Temple's bound with a proved gap for a 12-site piece of the triangular lattice in the Hubbard model

The sites, with one orbital each, lie on a triangular grid:

       1   2
     3       4   5
   6   7   8       9
10          11  12

The 14 nearest-neighbour bonds are 1–2, 4–5, 6–7–8, 11–12, 1–3, 2–4, 3–6, 3–7, 4–8, 5–9, 6–10, 8–11 and 9–12. The Hamiltonian is H = −t Σ hᵢⱼ + Σ εᵢnᵢ + U Σ nᵢ↑nᵢ↓, where hᵢⱼ = Σσ (c†ᵢσ cⱼσ + h.c.) hops along a bond. Here t = 1 and U = 3, so energies are in units of t. The site energy εᵢ is 1 on site 8, and 0 elsewhere.

With four electrons and total spin 0, this finite lattice model has 1,716 multiplets, with energies E₀ ≤ E₁ ≤ …. We bound E₀ from both sides, using only products of the Hamiltonian with vectors.

Bounds are rounded outwards: lower ones (including Temple's ρ) down, and upper ones (the mean energies) up. Differences and percentages come from the printed numbers.

Temple's inequality says that a state with mean energy m and variance σ² gives E₀ ≥ m − σ²/(ρ − m), provided that m < ρ ≤ E₁. It follows from ⟨(H − E₀)(H − ρ)⟩ ≥ 0. A Ritz value for E₁ is an upper bound, so it can't serve as ρ. But the repulsion is positive, so no level Eⱼ falls as U grows, and at U = 0 all are known. The one-electron levels are −2.4918, −1.9386, −1.4238, −0.8679, −0.7975, −0.3341, 0.6032, 1, 1.2837, 1.5791, 1.7623 and 2.6254. Listing their occupations from the lowest up, the free singlets begin:

level | occupations | energy
E₀ | 22 | −8.8608
E₁ | 211 | −8.3460
E₂ | 202 | −7.8312
E₃ | 121 | −7.7928
E₄ | 2101 | −7.7901
E₅ | 21001 | −7.7197

The free E₁ gives ρ = −8.347, but at U = 3 the best trial state has m = −8.074428, which is above it. So start from E₂ ≥ −7.832 and raise U in steps, with the start and the steps planned from the numerical low spectrum up to the final U. Eⱼ ≥ x means that at most j levels lie below x, so finding i of them in a window under x leaves at most j − i below the window, there and at all larger U. Residuals verify each value to 10⁻⁴ (<0.01 s in all, without the planning).

U | known | eigenvalues found below that | conclusion
1.5 | E₂ ≥ −7.832 | −7.8434 | E₁ ≥ −7.844

So ρ = −7.844 is valid at U = 3. The trial states are Lanczos vectors grown from the free ground singlet, which has Σ⟨nᵢ↑nᵢ↓⟩ = 0.0060 + 0.0083 + 0.0860 + 0.0580 + 0.0413 + 0.0851 + 0.0662 + 0.0086 + 0.0293 + 0.0030 + 0.0089 + 0.0173 = 0.4180, and so m ≈ −8.8608 + 3×0.4180. The tridiagonal matrix begins with −7.61, −0.13, 0.47, 3.95, 1.05 on its diagonal and 1.70, 2.81, 6.00, 4.12 beside it. Lehmann's bound is Temple's for the vector of the same Krylov space that makes it highest. Widths are shares of the 0.468 that m gains in all.

Lanczos steps | m ≥ E₀ | σ² | ρ − m | Temple | width | Lehmann | width
0 | −7.606 | 2.89 | −0.238 | no bound | – | no bound | –
1 | −7.97566 | 0.356 | 0.13166 | −10.68 | 578% | −10.47 | 533%
2 | −8.022 | 0.222 | 0.178 | −9.27 | 267% | −8.79 | 164%
3 | −8.052 | 0.0695 | 0.208 | −8.39 | 72% | −8.28 | 49%
4 | −8.063 | 0.0349 | 0.219 | −8.23 | 36% | −8.153 | 19%
6 | −8.070 | 0.00976 | 0.226 | −8.114 | 9.4% | −8.092 | 4.7%
8 | −8.0731 | 0.00303 | 0.2291 | −8.087 | 3.0% | −8.0788 | 1.2%
10 | −8.07398 | 0.00124 | 0.22998 | −8.0794 | 1.2% | −8.0759 | 0.41%
12 | −8.07430 | 0.000392 | 0.23030 | −8.0761 | 0.38% | −8.07493 | 0.13%
15 | −8.074414 | 0.000049 | 0.230414 | −8.07463 | 0.046% | −8.074510 | 0.021%
20 | −8.074428 | 0.00000075 | 0.230428 | −8.074432 | 0.00085% | −8.074431 | 0.00064%

Taking E₀ ≈ −8.074428, after four steps the upper bound is off by 0.011 and Temple's by 0.16. The inequality allows the admixed states to sit at ρ, 0.230 above E₀, while their typical excitation energy σ²/(m − E₀) is 0.0349/0.011 ≈ 3.2. The numerical E₁ ≈ −7.560 in place of ρ would narrow Temple's last bracket by a factor of 2.23. Temple's last bound is −8.074432, and Lehmann's best gives −8.074431 ≤ E₀ ≤ −8.074428. This singlet is nondegenerate, with the next at least 0.230428 higher.